Cluster expansion of a lattice gas on the body-centred tetragonal lattice: how to share the energy among clusters

The infinite body-centred tetragonal lattice consists of the integer points (x, y, z) with all three coordinates even or all odd, with metric R² = x² + y² + 3z². Each site has an occupation n = 0 or 1, and H = Σ V nᵢnⱼ + Σ W nᵢnⱼnₖ + Σ Y nᵢnⱼnₖnₗ − Σ μ nᵢ, counting each pair once, with couplings labelled by symmetry class. W acts on every image of the triangle (0,0,0), (2,0,0), (1,1,1) (8 per site). Y acts on every image of the tetrahedron (0,0,0), (2,0,0), (1,−1,1), (1,1,1) (2 per site).

class | R² | example | pairs per site
1 | 4 | (0,0,0) to (2,0,0) | 2
2 | 5 | (0,0,0) to (1,1,1) | 4
3 | 8 | (0,0,0) to (2,2,0) | 2

Bound the ground-state energy per site, E₀, for (V₁, V₂, V₃, W, Y, μ) = (6, −5, 2, 2, −1, 19), (12, 9, 4, 1, 1, 44) and (20, 9, 4, 6, 2, 30).

With spatial averages θ = ⟨n⟩, P = ⟨nᵢnⱼ⟩, T = ⟨nᵢnⱼnₖ⟩ and U = ⟨nᵢnⱼnₖnₗ⟩, the energy per site is E = 2V₁P₁ + 4V₂P₂ + 2V₃P₃ + 8WT + 2YU − μθ. If a cluster's energy ε averages to E over its symmetry images, then E₀ ≥ min ε. Equal shares divide each coefficient by the number of such terms in the cluster. Optimized shares, from a linear program, move weight between terms that are congruent under the lattice's symmetries. Consistent marginals also allow differences of congruent products that are not in H, which average to zero too. Every bound is checked exactly on all states. The clusters need not be nested, and a site's letter also stands for its value.

sites | cluster | terms in θ, P₁, P₂, P₃, T, U | states up to symmetry
6 | a (0,0,0), b (2,0,0), c (0,2,0), d (1,−1,1), e (−1,1,1), f (1,1,1) | 6, 4, 7, 2, 8, 2 | 24
9 | a (0,−2,0), b (−2,0,0), c (0,0,0), d (2,0,0), e (0,2,0), f (−1,−1,1), g (1,−1,1), k (−1,1,1), l (1,1,1) | 9, 8, 12, 6, 16, 4 | 102
10 | a (0,−2,0), b (−2,0,0), c (0,0,0), d (2,0,0), e (0,2,0), f (−1,−1,1), g (1,−1,1), k (−1,1,1), l (1,1,1), m (0,0,2) | 10, 8, 16, 6, 20, 4 | 204
14 | a (0,−2,0), b (−2,0,0), c (0,0,0), d (2,0,0), e (0,2,0), f (−1,−1,1), g (1,−1,1), k (−1,1,1), l (1,1,1), m (0,−2,2), o (−2,0,2), p (0,0,2), r (2,0,2), s (0,2,2) | 14, 12, 24, 10, 32, 8 | 1326

The 6-site cluster can be checked by hand. The table below lists its states up to symmetry, with their sums of the terms in θ, P₁, P₂, P₃, T, U, and their energies.
For (6, −5, 2, 2, −1, 19), equal shares for (θ, P₁, P₂, P₃, T, U) are (−19/6, 3, −20/7, 2, 2, −1), which gives ε₁ ≥ −302/21. Adding −(8/9)(a + f) + (4/9)(b + c + d + e) + (11/21)(ad + ae + bf + cf) − (1/7)(bd + ce) − (38/21)af, which averages to 0, gives ε₁′ ≥ −116/9.
For (12, 9, 4, 1, 1, 44), equal shares are (−22/3, 6, 36/7, 4, 1, 1), which gives ε₂ ≥ −44/3. Adding −(11/3)(a + f) + (11/6)(b + c + d + e) + (5/14)(ad + ae + bf + cf) − (51/14)(bd + ce) + (41/7)af, which averages to 0, gives ε₂′ ≥ −11.
For (20, 9, 4, 6, 2, 30), equal shares are (−5, 10, 36/7, 4, 6, 2), which gives ε₃ ≥ −10. Adding −(5/2)(a + f) + (5/4)(b + c + d + e) − (33/56)(ad + ae + bf + cf) + (33/14)af, which averages to 0, gives ε₃′ ≥ −15/2.

abcdef | sums of its terms | 42ε₁ | 18ε₁′ | 21ε₂ | 2ε₂′ | 7ε₃ | 56ε₃′
000000 | 0, 0, 0, 0, 0, 0 | 0 | 0 | 0 | 0 | 0 | 0
000001 | 1, 0, 0, 0, 0, 0 | −133 | −73 | −154 | −22 | −35 | −420
000010 | 1, 0, 0, 0, 0, 0 | −133 | −49 | −154 | −11 | −35 | −210
000011 | 2, 1, 0, 0, 0, 0 | −140 | −68 | −182 | −21 | 0 | −70
000110 | 2, 0, 0, 1, 0, 0 | −182 | −62 | −224 | −14 | −42 | −196
000111 | 3, 2, 0, 1, 0, 0 | −63 | −27 | −126 | −12 | 63 | 504
001001 | 2, 0, 1, 0, 0, 0 | −386 | −164 | −200 | −22 | −34 | −375
001010 | 2, 0, 1, 0, 0, 0 | −386 | −152 | −200 | −19 | −34 | −132
001011 | 3, 1, 2, 0, 1, 0 | −429 | −177 | −99 | −16 | 79 | 599
001100 | 2, 0, 0, 0, 0, 0 | −266 | −98 | −308 | −22 | −70 | −420
001101 | 3, 1, 1, 0, 0, 0 | −393 | −159 | −228 | −21 | 1 | −25
001110 | 3, 0, 1, 1, 0, 0 | −435 | −165 | −270 | −22 | −41 | −118
001111 | 4, 2, 2, 1, 1, 0 | −352 | −136 | −43 | −7 | 142 | 1173
011001 | 3, 0, 2, 1, 0, 0 | −555 | −219 | −162 | −14 | −5 | −106
011011 | 4, 1, 3, 1, 1, 0 | −598 | −232 | −61 | −8 | 108 | 868
011110 | 4, 0, 2, 2, 0, 0 | −604 | −232 | −232 | −22 | −12 | 184
011111 | 5, 2, 4, 2, 2, 0 | −557 | −209 | 124 | 6 | 249 | 2066
100001 | 2, 0, 1, 0, 0, 0 | −386 | −230 | −200 | −22 | −34 | −420
100011 | 3, 1, 2, 0, 1, 0 | −429 | −231 | −99 | −8 | 79 | 521
100111 | 4, 2, 3, 1, 2, 0 | −388 | −196 | 86 | 14 | 220 | 1686
101011 | 4, 2, 4, 0, 4, 1 | −466 | −232 | 173 | 15 | 326 | 2534
101101 | 4, 2, 3, 0, 2, 0 | −472 | −232 | 2 | 6 | 192 | 1462
101111 | 5, 3, 5, 1, 5, 1 | −425 | −197 | 358 | 37 | 467 | 3699
111111 | 6, 4, 7, 2, 8, 2 | −378 | −162 | 714 | 68 | 742 | 5936

For (6, −5, 2, 2, −1, 19), take particles only where x − y ≡ 0 mod 4 (2-site cell, space group Cmmm). Its moments (θ, P₁, P₂, P₃, T, U) are (1/2, 0, 1/4, 1/2, 0, 0), so E₀ ≤ −25/2. The table gives a lowest state of each cluster under equal shares, and its lower bounds. Gaps, in brackets, are relative to the ordering energy (a uniformly random configuration’s energy minus this one’s), −69/8 + 25/2 = 31/8. Consistent marginals gain nothing over optimized shares on these clusters.

sites | lowest state | equal | optimized
6 | 011110 | −302/21 (49%) | −116/9 (10%)
9 | 110110111 | −148/9 (102%) | −25/2
10 | 1101101101 | −262/15 (128%) | −25/2
14 | 11011111111011 | −370/21 (132%) | −25/2

So E₀ = −25/2. On 6 sites equal shares pick 011110, which, averaged over the cluster's symmetries, gives ⟨b⟩ = 1 but ⟨a⟩ = 0, although these are congruent.

For (12, 9, 4, 1, 1, 44), take particles only where 2x + y ≡ 0, 1 mod 5 (5-site cell, space group C2/m). Its moments are (2/5, 1/10, 1/10, 1/10, 0, 0), so E₀ ≤ −54/5. Gaps, in brackets, are relative to the ordering energy, −31/8 + 54/5 = 277/40. Consistent marginals gain nothing over optimized shares on these clusters.

sites | lowest state | equal | optimized
6 | 001100 | −44/3 (56%) | −11 (2.9%)
9 | 110110000 | −128/9 (49%) | −54/5
10 | 1101100001 | −50/3 (85%) | −54/5
14 | 11011000011011 | −656/35 (115%) | −54/5

So E₀ = −54/5.

For (20, 9, 4, 6, 2, 30), take particles only where 3x − y ≡ 0 mod 8 (4-site cell, space group Immm). Its moments are (1/4, 0, 0, 1/8, 0, 0), so E₀ ≤ −13/2. Gaps, in brackets, are relative to the ordering energy, 49/4 + 13/2 = 75/4. Consistent marginals gain nothing over optimized shares on these clusters.

sites | lowest state | equal | optimized
6 | 001100 | −10 (19%) | −15/2 (5.3%)
9 | 000111000 | −26/3 (12%) | −13/2
10 | 1101100001 | −29/3 (17%) | −13/2
14 | 11011000011011 | −376/35 (23%) | −13/2

So E₀ = −13/2.

The linear programs for the two largest clusters took 0.09 s on 10 sites and 0.5 s on 14 sites.